An electron on a dipole of charges ±1 at a separation of 5, lowest π state: a lower bound from the local energy, built term by term

An electron moves around two fixed point charges on the z axis: A, of charge 1, at z = −2.5, and B, of charge −1, at z = 2.5. Its distances are a from A and b from B. E is the lowest level with angular momentum 1 about the z axis. In atomic units, without the constant Coulomb energy between A and B,
  H = −∇²/2 + V, with V = 1/b − 1/a.
A large variational calculation gives E ≈ −0.0012421 (computed), and the continuum for this symmetry starts at 0. The task is to prove a lower bound without a basis set.

Use the prolate spheroidal coordinates λ = (a + b)/5 and μ = (a − b)/5, and let p = λ² − μ², so that λ ≥ 1, −1 ≤ μ ≤ 1 and V = 4μ/(5p). The lowest state is unique and has no nodes beyond those that its symmetry forces, so it is χ times a function of λ and μ, where χ = x + iy. As ∇²χ = 0, ∇²(χf) = χΔf, where Δf = ∇²f + 2∇χ·∇f/χ. Then
  |∇λ|² = 4(λ² − 1)/(25p), |∇μ|² = 4(1 − μ²)/(25p), ∇λ·∇μ = 0, Δλ = 16λ/(25p), Δμ = −16μ/(25p).

The local energy of φ = χ exp(−S) is
  W = Hφ/φ = V + ΔS/2 − |∇S|²/2.
For any state ψ of this form, integration by parts gives ⟨ψ|H − W|ψ⟩ = ∫|∇ψ − ψ∇φ/φ|²/2 ≥ 0, so E ≥ inf W (Barta's inequality). Here S must be finite inside the region. It may have cusps, but no kink across a surface, which would add a delta function to W. W is concave in the coefficients of S, so optimizing them is a convex problem with one constraint for each configuration, and only a few constraints are active. Adding a multiple of f to S changes W at the rate Δf/2 − ∇S·∇f. It can raise the best bound by at most its coefficient times the sum of these rates, weighted by the active constraints' Lagrange multipliers. Limits are for ε → 0⁺. Where W diverges, the constraint is that its leading coefficient is not negative, and the rates are those of that coefficient. The rates use the printed coefficients. Multipliers and optimized values are only computed. The multipliers add up to 1, apart from those where W diverges, and negligible ones are left out. “Proved” means that W ≥ the bound, with its denominators cleared, was verified rigorously for all configurations by Bernstein subdivision. Proved bounds are rounded down, and the gaps and their percentages come from the bounds and E as printed.

Start with S = αλ + βμ, for which
  W = −2α²(λ² − 1)/(25p) − 2β²(1 − μ²)/(25p) + 8αλ/(25p) + 4(5 − 2β)μ/(25p).
With β = 1.8 and α = 0.83, E ≥ −0.056 is proved, which leaves a gap of 0.055 to the computed E.
At the optimum, the active constraints are:
  (1) λ = 1/ε + 1, μ = 1 (far away, on the axis, on the side of B): W → −2α²/25, multiplier 0.79
  (2) λ = 1, μ = −0.59 (between A and B, 1.0 from A): W = −2β²/25 + 3200α/6519 + 1888β/6519 − 4720/6519, multiplier 0.21
Constraint (2) lies on λ = 1, where
  W = −2β²/25 + 8α/(25(1 − μ²)) + 4(5 − 2β)μ/(25(1 − μ²)).

Each new term comes from a scan of simple ones, with constants sized from the variational wave function. Every candidate in turn is added, with all the coefficients roughly optimized, and one is picked by how much of the gap it closes, with a penalty for a long Δf. The other candidates shown are sampled afterwards, favouring those that gain, but leaving out any that beat it or nearly tie. Pairs of the candidates shown are tried too, though some may be skipped. A pair is kept only if it looks clearly better than those tried that include the term picked and have no tiny coefficient. The search also tries dropping a term that it added earlier, or changing any constant in it. These tries are reported only when they are adopted.

Round 1. About 40 candidates are tried for a term γf, including these:
  f = μ/λ, Δf = −8(μ/λ³ + 3μ/λ)/(25p).
  f = μ²/(0.3 + μ²), Δf = (8(1 − 5μ²)/(0.3 + μ²) + 8(9μ⁴ − 5μ²)/(0.3 + μ²)² + 32(μ⁴ − μ⁶)/(0.3 + μ²)³)/(25p).
  f = λμ², Δf = 8(λ − 3λμ²)/(25p).
  f = ln(3 + λ), Δf = (16λ/(3 + λ) − 4(λ² − 1)/(3 + λ)²)/(25p).
  f = μ/(3 + λ), Δf = (−16μ/(3 + λ) − 16λμ/(3 + λ)² + 8μ(λ² − 1)/(3 + λ)³)/(25p).
With all the coefficients optimized again:
  f | rates at (1), (2) | weighted sum | best γ | bound
  μ/λ | 0, 0.29 | 0.061 | 0.70 | −0.029
  μ²/(0.3 + μ²) | 0, −0.13 | −0.027 | −0.079 | −0.053
  λμ² | −0.13, 0.33 | −0.033 | no gain (meaning under about 1% of what is left to gain)
  ln(3 + λ) | 0, 0.12 | 0.025 | 3.7 | −0.003
  μ/(3 + λ) | 0, 0.019 | 0.0040 | 8.6 | −0.029
Keep ln(3 + λ), so that S = αλ + βμ + γ ln(3 + λ).
With γ = 3.7, β = 1.7 and α = 0.02, E ≥ −0.0036 is proved, which leaves a gap of 0.0024.
At the optimum, the active constraints are:
  (1) λ = 5, μ = −0.57 (11 from A): multiplier 0.98
  (2) λ = 1, μ = −0.57 (between A and B, 1.1 from A): multiplier 0.02

Round 2. About 40 candidates are tried for a term δf, including these:
  f = λ², Δf = 8(5λ² − 1)/(25p). It makes ε²W → −8δ²/25 at λ = 1/ε + 1, μ = 0, so δ = 0.
  f = λμ².
  f = ln(1 + μ²), Δf = (8(1 − 5μ²)/(1 + μ²) + 16(μ⁴ − μ²)/(1 + μ²)²)/(25p).
  f = μ⁵, Δf = 16(μ³ − 2μ⁵)/(5p).
  f = 1/λ², Δf = −8(3/λ⁴ + 1/λ²)/(25p).
  f = 1/(3 − μ), Δf = (8(1 − μ²)/(3 − μ)³ − 16μ/(3 − μ)²)/(25p).
  f = ln(3 − μ²), Δf = (8(5μ² − 1)/(3 − μ²) + 16(μ⁴ − μ²)/(3 − μ²)²)/(25p).
With all the coefficients optimized again:
  f | rates at (1), (2) | weighted sum | best δ | bound
  λμ² | 0.019, 0.32 | 0.025 | 0.017 | −0.00321
  ln(1 + μ²) | 0.0017, 0.063 | 0.0029 | 0.31 | −0.00270
  μ⁵ | −0.0081, −0.30 | −0.014 | −0.026 | −0.00316
  1/λ² | 0.00091, −0.95 | −0.018 | −0.17 | −0.00260
  1/(3 − μ) | 0.000092, 0.0034 | 0.00016 | 8.3 | −0.00230
  ln(3 − μ²) | −0.0021, −0.075 | −0.0036 | −0.25 | −0.00278
Keep 1/(3 − μ), so that S = αλ + βμ + γ ln(3 + λ) + δ/(3 − μ).
With δ = 8.3, γ = 3.5, β = 1.11 and α = 0.004, E ≥ −0.00233 is proved, which leaves a gap of 0.0011.
At the optimum, the active constraints are:
  (1) λ = 5.7, μ = −0.63 (13 from A): multiplier 0.87
  (2) λ = 5.7, μ = 0.45 (13 from B): multiplier 0.12
  (3) λ = 1, μ = −0.63 (between A and B, 0.93 from A): multiplier 0.01

Round 3. Try other constants in the term ln(3 + λ), written as ln(k + λ):
  k = 0.5: −0.00209
  k = 1: −0.00161
  k = 10: −0.00515
  k = 20: −0.00945
Keep k = 1, so that S = αλ + βμ + γ ln(1 + λ) + δ/(3 − μ).
With δ = 8.3, γ = 1.64, β = 1.11 and α = 0.142, E ≥ −0.00163 is proved, which leaves a gap of 0.00039.
At the optimum, the active constraints are:
  (1) λ = 3.6, μ = −0.63 (7.4 from A): multiplier 0.54
  (2) λ = 1/ε + 1, μ = 0 (far away, in the midplane): W → −2α²/25, multiplier 0.42
  (3) λ = 3.6, μ = 0.44 (7.9 from B): multiplier 0.04
Constraint (2) lies on λ = 1/ε + 1, where
  W → −2α²/25.

Round 4. About 35 candidates are tried for a term ηf, including these:
  f = μ⁵.
  f = ln(30 + λ − μ), Δf = (16(λ + μ)/(30 + λ − μ) + 4(μ² − λ²)/(30 + λ − μ)²)/(25p).
  f = ln(3 − μ²).
  f = ln(20 + λ + μ), Δf = (16(λ − μ)/(20 + λ + μ) + 4(μ² − λ²)/(20 + λ + μ)²)/(25p).
  f = ln(10 + λ), Δf = (16λ/(10 + λ) − 4(λ² − 1)/(10 + λ)²)/(25p).
With all the coefficients optimized again:
  f | rates at (1), (2), (3) | weighted sum | best η | bound
  μ⁵ | −0.017, 0, 0.0020 | −0.0091 | −0.0021 | −0.00159
  ln(30 + λ − μ) | 0.00031, 0, 0.0015 | 0.00023 | 3.2 | −0.00138
  ln(3 − μ²) | −0.0026, 0, 0.0069 | −0.0011 | −0.024 | −0.00159
  ln(20 + λ + μ) | 0.00065, 0, −0.00095 | 0.00031 | 1.6 | −0.00135
  ln(10 + λ) | 0.00075, 0, 0.00074 | 0.00043 | 1.0 | −0.00129
Keep ln(10 + λ), so that S = αλ + βμ + γ ln(1 + λ) + δ/(3 − μ) + η ln(10 + λ).
With η = 1, δ = 8.3, γ = 1.38, β = 1.109 and α = 0.1133, E ≥ −0.001297 is proved, which leaves a gap of 0.000055.
At the optimum, the active constraints are:
  (1) λ = 9, μ = −0.63 (21 from A): multiplier 0.55
  (2) λ = 9, μ = 0.45 (21 from B): multiplier 0.24
  (3) λ = 2.6, μ = −0.63 (4.9 from A): multiplier 0.21

Round 5. About 35 candidates are tried for a term ζf, including these:
  f = μ/λ.
  f = ln(3 − μ²).
  f = μ⁶, Δf = 24(5μ⁴ − 9μ⁶)/(25p).
  f = μ², Δf = 8(1 − 5μ²)/(25p).
  f = μ⁵.
  f = μ²/(1 + μ²), Δf = (8(1 − 5μ²)/(1 + μ²) + 8(9μ⁴ − 5μ²)/(1 + μ²)² + 32(μ⁴ − μ⁶)/(1 + μ²)³)/(25p).
  f = 1/(1.5 − μ), Δf = (8(1 − μ²)/(1.5 − μ)³ − 16μ/(1.5 − μ)²)/(25p).
With all the coefficients optimized again:
  f | rates at (1), (2), (3) | weighted sum | best ζ | bound
  μ/λ | −0.000188, −0.000449, 0.00126 | 0.000053 | no gain
  ln(3 − μ²) | −0.00040, 0.0011, −0.0050 | −0.0010 | −0.024 | −0.001272
  μ⁶ | 0.0026, 0.00036, 0.033 | 0.0084 | 0.0016 | −0.001282
  μ² | 0.00067, −0.0034, 0.0085 | 0.0013 | 0.029 | −0.001268
  μ⁵ | −0.0027, 0.00030, −0.034 | −0.0086 | −0.0020 | −0.001278
  μ²/(1 + μ²) | −0.00035, −0.0031, −0.0045 | −0.0019 | −0.015 | −0.001270
  1/(1.5 − μ) | 0.00022, −0.0037, 0.0027 | −0.0002 | −0.25 | −0.001277
Keep μ², so that S = αλ + βμ + γ ln(1 + λ) + δ/(3 − μ) + η ln(10 + λ) + ζμ².
With ζ = 0.03, η = 1, δ = 7.17, γ = 1.377, β = 1.2334 and α = 0.1122, E ≥ −0.00127 is proved, which leaves a gap of 0.000028.

In all, S = 0.1122λ + 1.2334μ + 1.377 ln(1 + λ) + 7.17/(3 − μ) + ln(10 + λ) + 0.03μ²
gives E ≥ −0.00127. The gap is 0.051% of the first one, and 2.2% of the binding energy. Optimized, all the terms give −0.001268, and leaving out one that was added earlier would give:
  without ln(1 + λ): −0.0051
  without 1/(3 − μ): −0.001432
  without ln(10 + λ): −0.00158